Weighted cluster bounds for the Kondo lattice model on the square lattice with flux π at n = 1

Spin-½ electrons move on an infinite two-dimensional lattice with sites A and B in each cell. Each site i also has a localized spin ½, labelled i′. Each cell's bonds, with the far end's cell offset in brackets, are of two types:
  α: A–B, B–A(1,0), with t = 1
  β: A–A(0,1), with t = 1; B–B(0,1), with t = −1
Each site has four bonds.

  H = −Σ_bonds t T_ij + Σ_sites J_K S_i·S_i′,

with T_ij = Σ_σ (c†_iσ c_jσ + h.c.) and S_i the spin at i. Here J_K = −2. There is n = 1 electron per site, and e is the ground-state energy per site. How well do clusters of 2 to 5 sites, and stars, bound e from below?

Bounds are rounded outwards (lower ones down, upper ones up), and levels are rounded down unless marked “about”. Gaps and percentages come from the printed numbers.

Single bonds. Sharing each site's terms equally among its bonds writes H as a sum of two-site operators h.
  α, 2 per cell: h = −T_12 − 0.5(S_1·S_1′ + S_2·S_2′). With N = 0 to 4 electrons the lowest levels are 0, −1.125, −2.0373, −1.125 and 0.
  β, 2 per cell: the same h as α.
The minima add, so e ≥ [2 × (−2.0373) + 2 × (−2.0373)]/2 = −4.0746.

Stars. Give each site its own terms and half of each of its bonds. Its neighbours then enter through a single orbital 2, with hopping ½√(Σt²).
  Σt² = 4 × 1², so h = −T_12 − 2 S_1·S_1′, with lowest levels 0, −0.25 − 0.25√17 ≥ −1.2808, −2.1237, −0.25 − 0.25√17 ≥ −1.2808 and 0 for N = 0 to 4.
So e ≥ 2 × (−2.1237)/2 = −2.1237.

Upper bounds come from trial states. Uncorrelated sites, filled at random so as to minimize just the on-site terms, have energy −0.5. A Fermi sea among frozen local spins (hardly any net spin) gives e ≤ −1.9897. Separate strips holding 3/4 of the bonds, in matrix-product states of bond dimension 50, give e ≤ −1.7895. A gap is the distance from a lower bound to −1.9897, relative to the energy −0.5 + 1.9897 = 1.4897 gained over the uncorrelated sites.

Anderson's clusters. Averaging a ground state over the lattice's symmetries keeps its energy and gives equivalent terms equal means. All sites are equivalent. Symmetries may change signs of c, so within a type a hopping on a bond of opposite t counts with a minus sign. So if a cluster operator h has the same total coefficient, for each type of term, as one cell of H, then 2e = ⟨h⟩, which is at least the lowest level λ of h over all sectors of particle number and Sᶻ. Particle–hole symmetry makes a chemical potential unnecessary. A cluster's means refer to the lowest state of h, or to a mixture if there are several. The table gives the lower bound on e when each total is shared equally, and when the shares are optimized. Sites are named by position, so B10 is site B of cell (1,0).
row | sites | shape | bonds | largest sector | equal weights | optimized | gap | seconds
(a) | A00 B00 A01 | path | 1α 1β | 56 | −3.0303 | −2.9256 | 63% | <0.1
(b) | A00 B00 A01 B01 | 4-ring | 2α 2β | 346 | −2.9127 | −2.9127 | 62% | 0.2
(c) | A00 B00 B01 A10 | star | 2α 1β | 346 | −2.7218 | −2.5572 | 38% | 0.3
(d) | A00 B00 A01 B01 A02 | 4-ring, one dangling site | 2α 3β | 2252 | −2.7323 | −2.5572 | 38% | 8
(e) | B00 A01 B01 B02 A11 | star | 2α 2β | 2252 | −2.3159 | −2.1237 | 9.0% | 2
With equal weights (d) loses to some smaller cluster. At equal size, optimized (c) beats (b) and (e) beats (d) despite having fewer bonds.

Number the sites as listed, from 1. Row (a) has bonds α 12, β 13. Its optimized weights round to
  h = −2 T_12 − 2 T_13 − 4 S_1·S_1′.
With 0, 1, 2, … electrons the lowest levels are about 0.00, −3.37, −5.851, −5.851, −5.851, −3.37, 0.00. The proved minimum gives e ≥ −5.8512/2 = −2.9256.

Row (c) has bonds α 12 24, β 23. Its optimized weights round to
  h = −2(T_12 + T_24)/2 + 2 T_23 − 4 S_2·S_2′.
The levels are about 0.00, −3.00, −5.114, −5.114, −5.114, −5.114, −5.114, −3.00, 0.00. The proved minimum gives e ≥ −5.1144/2 = −2.5572.

Row (e) has bonds α 23 35, β 13 34. In its certificate, h is the sum over rows of the coefficient times the average of the operators.
operators | equal share | mean at equal shares (uncertified) | optimized coefficient, rounded
S_i·S_i′, total −4:
  S_1·S_1′, S_4·S_4′ | 2/5 | 0.20 | 0
  S_2·S_2′, S_5·S_5′ | 2/5 | 0.20 | 0
  S_3·S_3′ | 1/5 | 0.04 | −4
The terms that leave no choice add −2(T_23 + T_35)/2 − 2(−T_13 − T_34)/2.
The levels are about 0.00, −2.56, −4.247, −4.247, −4.247, −4.247, −4.247, −4.247, −4.247, −2.56, 0.00. The proved minimum gives e ≥ −4.2474/2 = −2.1237. Equal weights let ⟨S_2·S_2′⟩ exceed ⟨S_3·S_3′⟩ by 0.16, and the optimum brings both to about 0.10.

Reweighting (e) gains 0.1922, or 59% of its gap at equal weights.

The gap 0.1340 of (e) splits among the terms of H by the difference of their uncertified means (each T as on the first bond of its type):
term | coefficient per site | mean in the bound | in the best trial state | part of the gap
T_ij on α bonds | −1 | 0.959 | 0.925 | 0.034
T_ij on β bonds | −1 | 0.959 | 0.925 | 0.034
S_i·S_i′ | −2 | 0.103 | 0.070 | 0.066

Result: −2.1237 ≤ e ≤ −1.9897, a gap of 9.0%. The lower bound comes from the stars, as worked above.